Entropy of the three-species Widom–Rowlinson gas on the kagome lattice

The infinite kagome lattice has sites A, B and C in each cell (x,y). The bonds are A–B, A–B(−1,0), A–C, A–C(0,−1), B–C, B–C(1,−1) and their translates, where a bare letter means cell 0. Each site is empty (0, with n = 0) or holds a particle a, b or c (n = 1). cᵢⱼ is 1 for two particles of different species and otherwise 0. The Boltzmann weight has a factor (1 − cᵢⱼ) for each bond. Z sums these weights on a box of N sites with free boundaries. Bound p = lim (ln Z)/N, the entropy per site.

Bounds are rounded outwards (lower ones down, upper ones up). Gaps and percentages come from the printed numbers.

Give the states 0, a, b, c independent probabilities (1, 0, 0, 0) on A and B; (1/4, 1/4, 1/4, 1/4) on C, which breaks no exclusion. No state has an entropy above p, so p ≥ 0.4620.

Order the sites by y, then x, then letter, and write the weight as a product of one factor W per site, which depends on that site and on a few earlier ones, its shield. Summing over the last site turns its W into a number R(shield), and so on backwards, so each site multiplies Z by between min R and max R. Moving a positive factor from some sites in one W to their translates in another leaves p unchanged, and can make R more even. Each site is numbered 0, and its shield 1, 2, … is the first k of its list.
A: B(−1,0), C(0,−1), C(1,−1), C(−1,0), C(2,−1), C(−2,0)
B: A, C(1,−1), C(2,−1), C(−1,0), C(3,−1), C(−2,0)
C: B, A, C(−1,0), C(2,−1), C(−2,0), C(1,−1)
Shield states are listed up to permuting the species. States that break an exclusion within the shield cannot occur, and are left out.

With nothing moved, only the sites that interact with site 0 matter.
A: With the exclusion already obeyed on 1–2, W = (1 − c₀₁)(1 − c₀₂), so R(00) = 4, R(0a) = R(a0) = R(aa) = 2.
B: W = (1 − c₀₁)(1 − c₀₂), so R(00) = 4, R(0a) = R(a0) = R(aa) = 2, R(ab) = 1.
C: With the exclusion already obeyed on 1–2, W = (1 − c₀₁)(1 − c₀₂), so R(00) = 4, R(0a) = R(a0) = R(aa) = 2.
Hence 2 × 1 × 2 ≤ e^(3p) ≤ 4 × 4 × 4, and 0.462 ≤ p ≤ 1.387.

At k = 2, move factors from 1 of A to 0 of B; 2 of A to 0 of C; 2 of C to 0 of A; 1 of C to 0 of B; 1,2 of A to 0,2 of B and 1,2 of C to 0,1 of B.
A: With the exclusion already obeyed on 1–2, W = (1 − c₀₁)(1 − c₀₂) · (7/4)^(−n₀ + n₁ − n₁n₂ + n₂), so R(00) = 1 + 3×4/7 = 19/7, R(0a) = R(a0) = R(aa) = 7/4 + 1 = 11/4.
B: W = (1 − c₀₁)(1 − c₀₂) · (4/7)^(2n₀ − n₀n₁ − n₀n₂), so R(00) = 1 + 3×16/49 = 97/49, R(0a) = R(a0) = 1 + 4/7 = 11/7, R(aa) = 2, R(ab) = 1.
C: With the exclusion already obeyed on 1–2, W = (1 − c₀₁)(1 − c₀₂) · (4/7)^(n₀ − n₁ + n₁n₂ − n₂), so R(00) = 1 + 3×4/7 = 19/7, R(0a) = R(a0) = R(aa) = 7/4 + 1 = 11/4.
Hence 19/7 × 1 × 19/7 ≤ e^(3p) ≤ 11/4 × 2 × 11/4, and 0.665 ≤ p ≤ 0.906.

At k = 3, move factors from 1 of A to 0 of B; 2 of A to 0 of C; 2 of C to 0 of A; 1 of C to 0 of B; 1,2 of A to 0,2 of B; 1,2 of C to 0,1 of B and 1,2 of B to 0,3 of A.
A: With the exclusion already obeyed on 1–2, W = (1 − c₀₁)(1 − c₀₂) · (7/4)^(−n₀ + n₁ − n₁n₂) · (5/3)^n₂ · (5/8)^c₀₃, so R(000) = 1 + 3×4/7 = 19/7, R(00a) = 1 + 4/7 + 2×5/14 = 16/7, R(0ab) = R(aab) = 5/3 + 25/42 = 95/42, R(a00) = R(a0a) = 7/4 + 1 = 11/4, R(a0b) = 7/4 + 5/8 = 19/8, and otherwise R = 55/21.
B: W = (1 − c₀₁)(1 − c₀₂) · (4/7)^(2n₀ − n₀n₁ − n₀n₂) · (8/5)^c₁₂, so R(000) = R(00a) = 1 + 3×16/49 = 97/49, R(aa0) = R(aaa) = R(aab) = 2, R(ab0) = R(aba) = R(abb) = R(abc) = 8/5, and otherwise R = 11/7.
C: With the exclusion already obeyed on 1–2, W = (1 − c₀₁)(1 − c₀₂) · (3/5)^n₀ · (7/4)^(n₁ − n₁n₂ + n₂), and R = 1 + 3×3/5 = 14/5 always.
Hence 95/42 × 11/7 × 14/5 ≤ e^(3p) ≤ 11/4 × 2 × 14/5, and 0.765 ≤ p ≤ 0.912.

Next, arbitrary moved factors are optimized for each side separately, the lower one by a local search. The upper bound is then the Markov entropy decomposition, which replaces the entropy per site by that of a site given its shield. Gaps are relative to Δ ≈ 0.839, the midpoint of the best bounds.
k | shield states | p ≥ | p ≤ | gap/Δ | time
2 | 13 | 0.808 | 0.902 | 11% | 0.2 s
3 | 37 | 0.831 | 0.850 | 2.3% | 0.2 s
4 | 113 | 0.834 | 0.846 | 1.4% | 0.3 s
5 | 401 | 0.8369 | 0.8411 | 0.50% | 0.6 s
6 | 1,377 | 0.8379 | 0.8393 | 0.17% | 4 s

Adding C(1,−1) for A, C(2,−1) for B and C(−1,0) for C at k = 3 divides the gap by 4.9, while adding C(−1,0) for A, C(−1,0) for B and C(2,−1) for C at k = 4 removes 37% of it. The Bethe approximation, 0.8291, lies 1.0% of Δ below the best lower bound. At k = 5, the upper bound is 1.387 with nothing moved, 1.0051 with one-site factors, 0.8485 with pairs, 0.8414 with triples and 0.8411 with four-site factors, as with all factors.

The local distribution that attains the k = 6 upper bound has, uncertified, ⟨nᵢ⟩ = 0.414, against 0.250 in the product state. With an added weight w^(nᵢ) for each site, w = 10/11 gives p ≤ 0.8006 and w = 11/10 gives p ≤ 0.8794. As p is convex in ln w, with slope ⟨nᵢ⟩, chords to p ≥ 0.8379 prove 0.391 ≤ ⟨nᵢ⟩ ≤ 0.436, averaged over sites.